A particle in a polyiamond of 45 triangles

·· ·· ▲A ▼B ▲C ▼D ·· ·· ·· ·· ·· ·· ··
·· ▲E ▼F ▲G ▼H ▲I ·· ▲J ·· ·· ·· ·· ··
·· ▼K ▲L ▼M ▲N ▼O ▲P ▼Q ▲R ·· ▲S ·· ··
·· ▲T ▼U ▲V ▼W ▲X ▼Y ▲Z ▼a ▲b ▼c ▲d ▼e
▲f ▼g ▲h ▼i ▲j ▼k ▲l ▼m ·· ▼n ▲o ·· ··
·· ·· ·· ▲p ▼q ·· ▼r ·· ·· ·· ▼s ·· ··

These equilateral triangles of side 1 are joined along their common edges. Bound the lowest eigenvalue λ₁ of the continuum −∇² with hard walls. Where is the particle?

Bounds are rounded outwards (lower ones down, upper ones up), and the tabulated levels μ are rounded down. Gaps come from the printed bounds.

The area is 45√3/4, so Faber–Krahn gives λ₁ ≥ 0.9324. Along the three lattice directions, chord lengths ℓ are at most (6, 5, 5) in X and Y; (6, 5, 4) in U and W; (5, 5, 4) in M, P and k. Each chord costs at least π²/ℓ², |∇ψ|² is 2/3 of the three squared derivatives' sum, and no triangle, listed or not, has a smaller Σ1/ℓ² than the first, so λ₁ ≥ (2π²/3)(1/36 + 1/25 + 1/25) ≥ 0.7091.

Crouzeix–Raviart functions are linear on each triangle and match only at edge midpoints. Their lowest level μ obeys μu = 16u − 4s, where s sums u over the other edges of an edge's two triangles. By Collatz–Wielandt, the largest s/u for any positive u on the 53 inner edges bounds μ from below:

edge | u | s | s/u ≤
AB | 8 | 17 + 12 = 29 | 3.625
AF | 17 | 8 + 18 + 35 = 61 | 3.589
BC | 12 | 8 + 11 + 25 = 44 | 3.667
CD | 11 | 12 + 25 = 37 | 3.364
CH | 25 | 12 + 11 + 39 + 29 = 91 | 3.640
EF | 18 | 17 + 14 + 35 = 66 | 3.667
EK | 14 | 18 + 33 = 51 | 3.643
FG | 35 | 17 + 18 + 39 + 55 = 129 | 3.686
GH | 39 | 25 + 35 + 55 + 29 = 144 | 3.693
GM | 55 | 35 + 39 + 57 + 71 = 202 | 3.673
HI | 29 | 25 + 39 + 43 = 107 | 3.690
IO | 43 | 29 + 69 + 60 = 158 | 3.675
JQ | 19 | 45 + 24 = 69 | 3.632
KL | 33 | 14 + 57 + 50 = 121 | 3.667
LM | 57 | 55 + 33 + 50 + 71 = 209 | 3.667
LU | 50 | 33 + 57 + 34 + 59 = 183 | 3.660
MN | 71 | 55 + 57 + 69 + 80 = 261 | 3.677
NO | 69 | 43 + 71 + 80 + 60 = 254 | 3.682
NW | 80 | 71 + 69 + 75 + 80 = 295 | 3.688
OP | 60 | 43 + 69 + 45 + 63 = 220 | 3.667
PQ | 45 | 19 + 60 + 63 + 24 = 166 | 3.689
PY | 63 | 60 + 45 + 72 + 55 = 232 | 3.683
QR | 24 | 19 + 45 + 23 = 87 | 3.625
Ra | 23 | 24 + 36 + 23 = 83 | 3.609
Sc | 6 | 13 + 6 = 19 | 3.167
TU | 34 | 50 + 16 + 59 = 125 | 3.677
Tg | 16 | 34 + 9 + 16 = 59 | 3.688
UV | 59 | 50 + 34 + 75 + 58 = 217 | 3.678
VW | 75 | 80 + 59 + 58 + 80 = 277 | 3.694
Vi | 58 | 59 + 75 + 33 + 47 = 214 | 3.690
WX | 80 | 80 + 75 + 72 + 68 = 295 | 3.688
XY | 72 | 63 + 80 + 68 + 55 = 266 | 3.695
Xk | 68 | 80 + 72 + 52 + 46 = 250 | 3.677
YZ | 55 | 63 + 72 + 36 + 32 = 203 | 3.691
Za | 36 | 23 + 55 + 32 + 23 = 133 | 3.695
Zm | 32 | 55 + 36 + 27 = 118 | 3.688
ab | 23 | 23 + 36 + 13 + 11 = 83 | 3.609
bc | 13 | 6 + 23 + 11 + 6 = 46 | 3.539
bn | 11 | 23 + 13 + 4 = 40 | 3.637
cd | 6 | 6 + 13 + 2 = 21 | 3.500
de | 2 | 6 | 3.000
fg | 9 | 16 + 16 = 32 | 3.556
gh | 16 | 16 + 9 + 33 = 58 | 3.625
hi | 33 | 58 + 16 + 47 = 121 | 3.667
ij | 47 | 58 + 33 + 52 + 29 = 172 | 3.660
jk | 52 | 68 + 47 + 29 + 46 = 190 | 3.654
jq | 29 | 47 + 52 + 8 = 107 | 3.690
kl | 46 | 68 + 52 + 27 + 20 = 167 | 3.631
lm | 27 | 32 + 46 + 20 = 98 | 3.630
lr | 20 | 46 + 27 = 73 | 3.650
no | 4 | 11 + 2 = 13 | 3.250
os | 2 | 4 | 2.000
pq | 8 | 29 | 3.625

So μ ≥ 16 − 4×133/36 = 11/9, from XY and Za. Liu's bound 1/λ₁ ≤ 1/μ + (0.1893h)² allows for what such functions miss on triangles of side h. With h = 1 it gives λ₁ ≥ 1.170. From above, take a continuous piecewise linear ψ with these values on the lattice with h = 1/2, where dots lie on the wall:

             ·   ·   ·   ·   ·
           ·   2   3   1   ·
         ·   4   6   5   ·       ·
       ·   5   9  10   7   ·   ·   ·
     ·   4  10  13  13   9   ·   2   ·       ·
       ·   7  14  17  16  11   7   4   ·   ·   ·
         ·  11  17  19  17  13   8   4   ·   0   ·   ·   ·
       ·   7  14  18  18  16  11   6   2   0   0   0   ·
     ·   4   9  13  15  14  11   6   ·   0   ·   ·   ·
   ·   1   4   6   8   9   8   5   ·   ·   0   ·
 ·   ·   ·   ·   ·   3   ·   2   ·       ·   0   ·
               ·   1   ·   ·   ·           ·   ·
             ·   ·   ·       ·               ·

With Σψ² = 5625 and Σψψ′ = 15220 over neighbouring pairs, λ₁ ≤ 32(16875 − 15220)/(16875 + 15220) ≤ 1.651. On finer meshes, the same two methods give:

h | edges | μ | lower | upper | gap/upper | time
1/2 | 241 | 1.4282 | 1.410 | 1.640 | 14% | 20 ms
1/4 | 1022 | 1.482 | 1.477 | 1.563 | 5.5% | 30 ms
1/8 | 4204 | 1.5038 | 1.502 | 1.536 | 2.2% | 80 ms
1/16 | 17048 | 1.5127 | 1.512 | 1.526 | 0.92% | 0.8 s (also bounding λ₂ to λ₅)

Given λ₂ ≥ 3.08 from the last mesh, Lehmann–Goerisch with 4149 quartic functions narrows this to 1.519085 ≤ λ₁ ≤ 1.519146.

From the largest down, the probabilities in the best trial state, and in brackets those of the Crouzeix–Raviart eigenvector at h = 1 (both uncertified), are W 11.5% (10.4%), N 10.4% (9.1%), X 9.2% (9.1%), V 7.7% (7.0%), M 7.4% (6.2%), Y 6.6% (6.8%), O 5.7% (5.7%), P 4.6% (5.3%), k 4.3% (5.1%), L 4.1% (3.7%), U 4.0% (3.9%), G 3.9% (3.1%) and the other 33 together 20.6% (24.6%).